Weighted clusters for the spin-1/2 Heisenberg model on a modulated simple cubic lattice, J = (1, 0.4)

Spins 1/2 sit on an infinite simple cubic lattice with a periodic pattern of couplings. Its 3D cell has eight sites (A1 to A8), and A5(0,0,−1) is A5 shifted by (0,0,−1) cells. Each cell's 24 bonds form two symmetry classes:
class 1, J₁ = 1: A1–A2, A1–A3, A1–A5(0,0,−1), A2–A4(0,0,−1), A2–A8, A3–A7(0,0,−1), A3–A8, A4–A5, A4–A6, A5–A7, A6–A7, A6–A8(0,0,1) (making 8-site groups)
class 2, J₂ = 0.4: A1–A2(−1,0,0), A1–A3(0,1,0), A1–A5, A2–A4, A2–A8(0,1,0), A3–A7, A3–A8(−1,0,0), A4–A5(1,0,0), A4–A6(0,1,0), A5–A7(0,1,0), A6–A7(1,0,0), A6–A8 (making 8-site groups)
H = Σ J Sᵢ·Sⱼ counts each bond once, with ħ = 1. Bound the ground-state energy per site, e.

Bounds are rounded outwards (lower ones down, upper ones up). Gaps and percentages come from the printed numbers.

Let c₁, c₂ be the means of ⟨S·S⟩ over each class. Then e = 1.5 c₁ + 0.6 c₂. Adding angular momenta shows 3c₁ + c₂ ≥ −3/2 on a four-arm star (A1, A2, A3, A5, A5(0,0,−1)) and 3c₁ + 3c₂ ≥ −2 on a six-arm star (A1, A2, A3, A5, A2(−1,0,0), A3(0,1,0), A5(0,0,−1)). Multiplying by 0.45 and 0.05 and summing gives e ≥ −0.7750.

Any state bounds e from above. These repeat a unit along the given cell vectors, perhaps with commuting or disjoint gates on top, so that interval arithmetic can evaluate them on the infinite lattice.
optimized unit | repeated by | e ≤
eight unentangled spins | (1,0,0) (0,1,0) (0,0,1) | −0.525 + 10⁻⁶
eight spins with 24 commuting gates exp(−iθSᶻSᶻ), one a bond, in local axes | (1,0,0) (0,1,0) (0,0,1) | −0.6415
one 16-site cluster | (1,0,0) (0,1,0) (0,0,2) | −0.6483
one 16-site cluster joined by four 4-site gates | (1,0,0) (0,1,0) (0,0,2) | −0.6576

For Anderson's cluster bound, spread one cell's total couplings, 12 for c₁ and 4.8 for c₂, over the matching terms in a cluster, to make an operator W. Averaged over its symmetry copies, ⟨W⟩ = 8e in the ground state, so e ≥ λ/8 for its lowest eigenvalue λ. The weights can be tuned, and other terms added with weights that cancel over equivalent places, since neither changes that average. These are six of 50 clusters tried with tuned weights, each the best trade-off of bound and simplicity in its size range, except III, picked as a weaker contrast:
I, A1 with four of its six neighbours: A1, A2(−1,0,0), A3, A5(0,0,−1), A2
II, A1 with its six neighbours and one further site: A1, A2(−1,0,0), A3, A5(0,0,−1), A2, A5, A3(0,1,0), A7(0,0,−1)
III, a class-2 square with four of its 16 neighbours: A1, A5, A4(−1,0,0), A2(−1,0,0), A3, A7, A6(−1,0,0), A8(−1,0,0)
IV, A1 with its six neighbours and four further sites: A1, A2, A3, A5(0,0,−1), A8, A4(0,0,−1), A7(0,0,−1), A6(0,0,−1), A5, A2(−1,0,0), A3(0,1,0)
V, a class-1 bond with its ten neighbours and one further site: A1, A2, A1(1,0,0), A3, A5(0,0,−1), A8, A4(0,0,−1), A4, A8(0,1,0), A2(−1,0,0), A5, A3(0,1,0), A6(0,0,−1)
VI, a class-1 bond with its ten neighbours and four further sites: A1, A2, A1(1,0,0), A2(−1,0,0), A3, A8, A4(0,0,−1), A5(0,0,−1), A6(0,0,−1), A7(0,0,−1), A1(−1,0,0), A2(1,0,0), A4, A5, A3(0,1,0), A8(0,1,0)

The table has certified lower bounds on e, with the number of free weights in brackets. The gap is from a row's best bound to the best trial state's energy, relative to that energy's magnitude, 0.6576.
cluster | sites | bonds by class | equal weights | tuned weights | added pair terms | added four-site terms | gap | seconds
I | 5 | 3+1 | −0.7898 | −0.7898 (1) | −0.7898 (2) | −0.7898 (3) | 20% | <0.1
II | 8 | 5+3 | −0.7788 | −0.7331 (3) | −0.7309 (9) | −0.7309 (44) | 11% | 0.3
III | 8 | 4+8 | −1.1500 | none free | none free | none free | 75% | 0.1
IV | 11 | 12+3 | −0.7634 | −0.7173 (2) | −0.7141 (6) | −0.7141 (38) | 8.6% | 0.5
V | 13 | 11+6 | −0.7992 | −0.7203 (8) | −0.7141 (33) | not run | 8.6% | 2
VI | 16 | 16+6 | −0.8174 | −0.7133 (7) | −0.7066 (23) | not run | 7.5% | 27
On VI, tuned weights close 65% of the gap from −0.8174 and added pair terms 4.2%. The 5 sites of I beat the 8 of III by 0.3602.

Number the sites of IV from 1 to 11. Each row's terms share its weight evenly.
for | terms | equal weight | mean in a ground state of that W | tuned weight
c₁ | 1–2, 1–3, 1–4 | 3 | −0.237 | 8.4
c₁ | 2–5, 2–6, 3–5, 3–7, 4–6, 4–7 | 6 | −0.402 | 2.9
c₁ | 5–8, 6–8, 7–8 | 3 | −0.389 | 0.7
c₂ | 1–9, 1–10, 1–11 | 4.8 | −0.378 | 4.8
Equal weights let c₁ be −0.402 on 2–5 but −0.237 on the equivalent 1–2. Tuning gives these two terms the weights 0.48 and 2.8, and both means become −0.367 in a mixture of the tuned W's lowest states. For total Sᶻ = 1/2, 3/2, 5/2, 7/2, 9/2, W's lowest levels are −5.7383, −5.7383, −5.3065, −4.6151, −3.6609, and no other sector goes below the least of them. With these rounded weights, interval Cholesky factorization proves W ≥ −5.7383, so e ≥ −0.7173.

That optimum still tells apart operators that the lattice makes equivalent. Added terms equalize the set below, the best of up to four tried, using one of the four further free weights.
added terms | mean beforehand | weight
S·S on 1–8 | −0.179 | 0.7
S·S on 2–7, 3–6, 4–5 | −0.253 | −0.7
The four earlier weights are now 8.9, 2.4, 0.7, 4.8. With this rounding, W ≥ −5.7123, so e ≥ −0.7141, a gain of 0.0032.

The best lower bound is the table's entry for VI with added pair terms, whose certificate isn't printed. So −0.7066 ≤ e ≤ −0.6576, which is 0.1326 to 0.1816 below the unentangled state's −0.525. Quantum Monte Carlo on 1728 sites at temperature 1/40 gives an uncertified −0.6633 ± 0.0001, 88% of the way from the lower bound to the upper.
uncertified mean | optimum of cluster VI | best trial state | difference × coefficient in e
c₁ | −0.3663 | −0.3572 | 0.0137
c₂ | −0.2620 | −0.2031 | 0.0353
The last column adds up to 0.0490, which is cluster VI's gap.

Retuning cluster IV, without added terms, at other values of J₂ gives these bounds, beside its uncertified means:
J₂ | e ≥ | c₁ | c₂
−0.2 | −0.6345 | −0.39 | 0.17
0 | −0.6026 | −0.40 | 0.00
0.2 | −0.6415 | −0.38 | −0.22
0.6 | −0.8055 | −0.35 | −0.31
0.8 | −0.9003 | −0.34 | −0.32
1.2 | −1.1027 | −0.31 | −0.35
Used as a trial state at another J₂, the original ground state has energy e + (1.5 c₂)(J₂ − 0.4), which can't be below that row's bound. Since e ≤ −0.6576, J₂ = 1.2 gives c₂ ≥ (−1.1027 + 0.6576)/1.2 ≥ −0.371 and J₂ = 0 gives c₂ ≤ (−0.6026 + 0.6576)/(−0.6) ≤ −0.091.